The first electron miniband of a CdTe/CdMgTe superlattice with three layers in 8.7 nm

At zero in-plane momentum, an electron's envelope u(z) has H = −(d/dz) p (d/dz) + V, with p = (38.1/m) meV nm² for a relative mass m. These model layers repeat without end:

layer | material | d (nm) | V (meV) | m
1 | Cd0.7Mg0.3Te | 1.2 | 360 | 0.12
2 | CdTe | 5 | 0 | 0.1
3 | Cd0.9Mg0.1Te | 2.5 | 120 | 0.11

Enclose miniband 1 for all Bloch vectors, in meV.

All bounds are rounded outwards (lower ones down, upper ones up). Widths, gaps and percentages come from the printed bounds.

A free (Neumann) cut lets u jump, so it can only lower the levels. A hard (Dirichlet) one forces u = 0, and can only raise them. Neither leaves any dependence on the Bloch vector. Cutting all three interfaces leaves boxes with levels V + p(jπ/d)², from j = 0 if free and j = 1 if hard. Here p ≈ 317.5, 381.0, 346.4 and pπ²/d² ≈ 2176, 150.4, 547.0. Rounded outwards, the free levels start 0, 120 and the hard ones 151, 602.

Each level is certified by a count. A layer's solution with end values u and w gives ⟨H − E⟩ = a(u² + w²) − 2buw, where q = √(|E − V|/p), a = pq cot qd and b = pq/sin qd (hyperbolic if E < V). Adding these forms gives an exact Schur complement, a cyclic matrix in which neighbouring interfaces couple by −b (the last by +b if u is antiperiodic). So the levels below E number Σ ⌊qd/π⌋, over layers with E > V, plus that matrix's negative pivots (Wittrick–Williams).

By Floquet theory the bottom of miniband 1 is the first periodic level. At E = 51, with p and q unrounded in the later columns:

layer | E − V | q | qd | a | b
1 | −309 | 0.9865 | 1.184 | 377.987 | 211.582
2 | 51 | 0.3659 | 1.829 | −36.864 | 144.187
3 | −69 | 0.4463 | 1.116 | 191.776 | 113.485

From the interface before layer 1, the diagonal is 569.763, 341.123, 154.912 and the corner entry −113.485. These rounded entries have pivots 570, 263, 0.072, of the same signs as the exact ones, so the count is 0 + 0 = 0 and the bottom is above 51.

The top of miniband 1 is the first antiperiodic level. At E = 63.6:

layer | E − V | q | qd | a | b
1 | −296.4 | 0.9662 | 1.159 | 373.72 | 213.44
2 | 63.6 | 0.4086 | 2.043 | −79.47 | 174.78
3 | −56.4 | 0.4035 | 1.009 | 182.64 | 117.56

From the interface before layer 1, the diagonal is 556.36, 294.25, 103.17 and the corner entry 117.56. These rounded entries have pivots 556, 212, −0.86, of the same signs as the exact ones, so the count is 0 + 1 = 1 and the top is below 63.6.

Bisecting on the same count gives the levels for each choice of cut:

cut at | bottom ≥ | top ≤ | excess over the last row's width | time
every interface | 0 | 151 | 1107% | –
middle of layer 1 only | 47.5 | 67.0 | 56% | 48 ms on average
middle of layer 2 only | 46 | 162 | 827% | –
middle of layer 3 only | 44.8 | 70.1 | 102% | –
no cut | 51.00 | 63.51 | – | 19 ms

The free cut in layer 1 loses about 3.5 at the bottom. Adding γu² just after it and subtracting γu² just before it changes nothing in the uncut crystal, but makes the bound 50.07 at γ = 62, 51.00 at γ = 120 and 35.14 at γ = 250 meV nm. These γ are chosen from the uncut crystal's edge state, as about half, once and twice its p(du/dz)/u ≈ 124 there.

With no cut, the bottom is also at most 51.01 and the top at least 63.50, so the width lies in [12.49, 12.51]. Miniband 2 starts in [172.64, 172.65], so the gap above lies in [109.13, 109.15].